Is (d, d, K⁻) bound?

With rounded mass ratios and Coulomb forces alone, (d, d, K⁻) has masses 15/4, 15/4 and 1 and charges 1, 1 and −1. In the 3D continuum (ħ = 1),
H = 2p₁²/15 + 2p₂²/15 + p₃²/2 + 1/r₁₂ − 1/r₁₃ − 1/r₂₃.
E is the bottom of the spectrum at zero total momentum, with no exchange symmetry imposed.

Final and intermediate bounds are rounded outwards (lower ones down, upper ones up), with their coefficients rounded in the safe direction and the limit on ε down. Percentages come from the printed numbers.

1. The threshold. The atom 13 has reduced mass 15/19 and energy −15/38, so binding means E < −15/38 ≈ −0.39474.

2. One exponential. Any state's mean energy bounds E from above. Put r₁₂ = x + y, r₁₃ = x + z, r₂₃ = y + z, with volume r₁₂r₁₃r₂₃ dx dy dz. For the weight exp(−αx − βy − γz), let Π = αβγ. In units of 1/Π³, the overlap (the integral of 1) is 2(α + β + γ)(αβ + αγ + βγ) − 4Π, and the integral of 1/r₁₂ is 2α²β² + (α + β + γ)Π. By parts, ψ = e^(−F) has ⟨p²⟩ = ⟨∇²F⟩/2. Between two exponentials with exponents a, b and a′, b′ at a particle, its p² gives (a + b)(a′ + b′) − (ab′ + a′b)(1 − cos θ), with θ the angle there, and the integral of 1 − cos θ₁ is 4α²(β + γ). Take ψ = exp(−r₁₂/2 − 13r₂₃/2).
ψ² has (α, β, γ) = (1, 14, 13), Π = 182 and overlap 2·28·209 − 4·182 = 10976. 1/r₁₂ gives 2·14² + 5096 = 5488, 1/r₁₃ gives 2·13² + 5096 = 5434 and 1/r₂₃ gives 2·182² + 5096 = 71344.
Then p₁² gives (1/2)·5488 = 2744, p₂² gives (1/2)·5488 + (13/2)·71344 = 466480 and p₃² gives (13/2)·71344 = 463736. The kinetic energy is (2/15)·2744 + (2/15)·466480 + (1/2)·463736 = 294431.2 and the net attraction is −5488 + 5434 + 71344 = 71290.
Multiplying the exponents by λ gives ⟨H⟩ ≤ 26.825λ² − 6.49508λ. At λ ≈ 0.1211, E ≤ −6.49508²/(4·26.825) ≤ −0.39315. That is 0.40% above −15/38.

3. Two exponentials. Take ψ = φ + χ, with φ = exp(−r₁₂ − 13r₁₃ − 3r₂₃) and χ = exp(−r₁₂ − 3r₁₃ − 13r₂₃).
φ² has (α, β, γ) = (28, 8, 32), Π = 7168 and overlap 2·68·1376 − 4·7168 = 158464. 1/r₁₂ gives 2·224² + 487424 = 587776, 1/r₁₃ gives 2·896² + 487424 = 2093056 and 1/r₂₃ gives 2·256² + 487424 = 618496.
Then p₁² gives 587776 + 13·2093056 = 27797504, p₂² gives 587776 + 3·618496 = 2443264 and p₃² gives 13·2093056 + 3·618496 = 29065216. The kinetic energy is (2/15)·27797504 + (2/15)·2443264 + (1/2)·29065216 = 18564710.4 and the net attraction is −587776 + 2093056 + 618496 = 2123776.
φχ has (α, β, γ) = (18, 18, 32), Π = 10368 and overlap 2·68·1476 − 4·10368 = 159264. 1/r₁₂ gives 2·324² + 705024 = 914976, 1/r₁₃ gives 2·576² + 705024 = 1368576 and 1/r₂₃ gives 2·576² + 705024 = 1368576. The three 1 − cos θ give 64800, 64800 and 147456.
Then p₁² gives 56·159264 − 16·64800 = 7881984, p₂² gives 56·159264 − 16·64800 = 7881984 and p₃² gives 256·159264 − 178·147456 = 14524416. The kinetic energy is (2/15)·7881984 + (2/15)·7881984 + (1/2)·14524416 = 9364070.4 and the net attraction is −914976 + 1368576 + 1368576 = 1822176.
χ² mirrors φ², so φχ counts with the relative weight (56/81)³ ≈ 0.3304525. The sums are about 211093 for the norm, 21659100 for the kinetic energy and 2725920 for the attraction.
Multiplying the exponents by λ gives ⟨H⟩ ≤ 102.605λ² − 12.9133λ. At λ ≈ 0.06293, E ≤ −12.9133²/(4·102.605) ≤ −0.40629.

Result: E ≤ −0.40629. The system is bound by at least 0.40629 − 15/38 ≥ 0.01155, or about 2.9% of the atom's binding energy, which step 2's state missed. A large basis gives −0.42369 (uncertified), so the proof finds about 40% of the binding.
Step 3's state has ⟨1/r₁₂⟩ ≤ 0.266, ⟨1/r₁₃⟩ ≈ 0.539 and ⟨1/r₂₃⟩ ≈ 0.539. So it stays below −15/38 while the coefficient of 1/r₁₂ is under 1 + 0.01155/0.266 ≥ 1.043. Its symmetry also makes ⟨H⟩ the same for the inverse masses 4/15 ± ε, whose threshold is −(1/2)/(19/15 − ε). Since 19/15 − (1/2)/0.40629 > 0.036, those bind for all ε ≤ 0.036.